Lowest level of an octomino with hard, attractive and free walls

· A · · ·
B C · · ·
D E F G H

In the union of these 8 unit squares, a particle has the energy ∫|∇ψ|² + ∮αψ², so that ∂ψ/∂n + αψ = 0 on the boundary. Here α = 0 (free, or Neumann) along the left of A; α = −1 along the top of A; and α = ∞ (hard, ψ = 0) on every other wall. Bound the lowest eigenvalue λ, in the continuum, and decide its sign. Also bound s = ∫ψ² over the wall with α = −1, for the normalized ground state.

Bounds are rounded outwards (lower ones down, upper ones up). Gaps and the bounds on s come from the printed numbers.

Along a straight run of squares, the energy per unit probability is at least the lowest level of an interval with the same length and end coefficients.

direction | runs | length | α at the ends | level ≥
along x | A | 1 | 0, ∞ | 2.467
along x | BC | 2 | ∞, ∞ | 2.467
along x | DEFGH | 5 | ∞, ∞ | 0.394
along y | ACE | 3 | −1, ∞ | −0.990
along y | BD | 2 | ∞, ∞ | 2.467
along y | F, G, H | 1 | ∞, ∞ | 9.869

No square's two runs are cheaper than E's, so slicing gives λ ≥ −0.596.

From above, try a piecewise bilinear ψ with these corner values:

 · 10  0  ·  ·  ·
 0  0  0  ·  ·  ·
 0  0  0  0  0  0
 0  0  0  0  0  0

Summed over A to H, ∫|∇ψ|² = (400 + 0 + 0 + 0 + 0 + 0 + 0 + 0)/6 = 200/3 and ∫ψ² = (400 + 0 + 0 + 0 + 0 + 0 + 0 + 0)/36 = 100/9. The integral of ψ² is 100/3 where α = −1. So λ ≤ 3.

Hersch's method gives each shared edge its own number p, and adds p∫ψ² over that edge to the energy on one side and −p∫ψ² on the other, which changes nothing in total. Each square then separates into intervals with these Robin coefficients at their ends (α at walls), and λ is at least the lowest square's level. The table gives each interval's two coefficients and its ground state, with rounded constants and coordinates measured within the square, and adds up the exact levels, each rounded down.

square | x ends: ground state | y ends: ground state | level ≥
A | (0, ∞): cos(πx/2) | (1.8, −1): sinh(0.893y + 0.54) | 2.467 − 0.798 = 1.669
B | (∞, −1.8): sinh(1.68x) | (1.4, ∞): sin(2.15(1−y)) | −2.819 + 4.615 = 1.796
C | (1.8, ∞): sin(2.25(1−x)) | (0.7, −1.8): cosh(1.84y + 0.40) | 5.046 − 3.390 = 1.656
D | (∞, 0.3): sin(1.74x) | (∞, −1.4): sinh(1.14y) | 3.032 − 1.301 = 1.731
E | (−0.3, 2.8): sin(0.938(1−x) + 0.32) | (∞, −0.7): sin(0.921y) | 0.879 + 0.847 = 1.726
F | (−2.8, 2.8): exp(−2.8x) | (∞, ∞): sin(πy) | −7.840 + 9.869 = 2.029
G | (−2.8, 2.8): exp(−2.8x) | (∞, ∞): sin(πy) | −7.840 + 9.869 = 2.029
H | (−2.8, ∞): sinh(2.78(1−x)) | (∞, ∞): sin(πy) | −7.720 + 9.869 = 2.149

Hence λ ≥ 1.656, set by C. Subdividing tightens this. Each row below uses the optimal p on its grid for the lower bound, and Rayleigh–Ritz with piecewise biquadratic functions for the upper one. The best trial state's kinetic energy is 4.40. Graded parts grow as 1:3:5:… from both ends.

parts per side | numbers p | functions | lower | upper | gap/kinetic energy | time
1 | 8 | 20 | 1.671 | 2.079 | 9.3% | 8 ms
2 equal | 48 | 104 | 1.717 | 1.988 | 6.2% | 10 ms
4 graded | 224 | 464 | 1.794 | 1.922 | 2.9% | 30 ms
8 graded | 960 | 1952 | 1.839 | 1.896 | 1.3% | 0.1 s
16 graded | 3968 | 8000 | 1.862 | 1.887 | 0.57% | 0.4 s

The attraction is too weak to pull λ below zero, which the printed certificate is the first to prove.

If α = −1 is changed to β, the old ground state shows that the new level is at most 1.887 + (β + 1)s.

β | lower | upper | hence
−1.5 | 0.417 | 0.438 | s ≤ 2.94
−1.1 | 1.598 | 1.630 | s ≤ 2.89
−0.9 | 2.095 | 2.134 | s ≥ 2.08
−0.5 | 2.911 | 2.965 | s ≥ 2.04

The best biquadratic trial state has s = 2.51.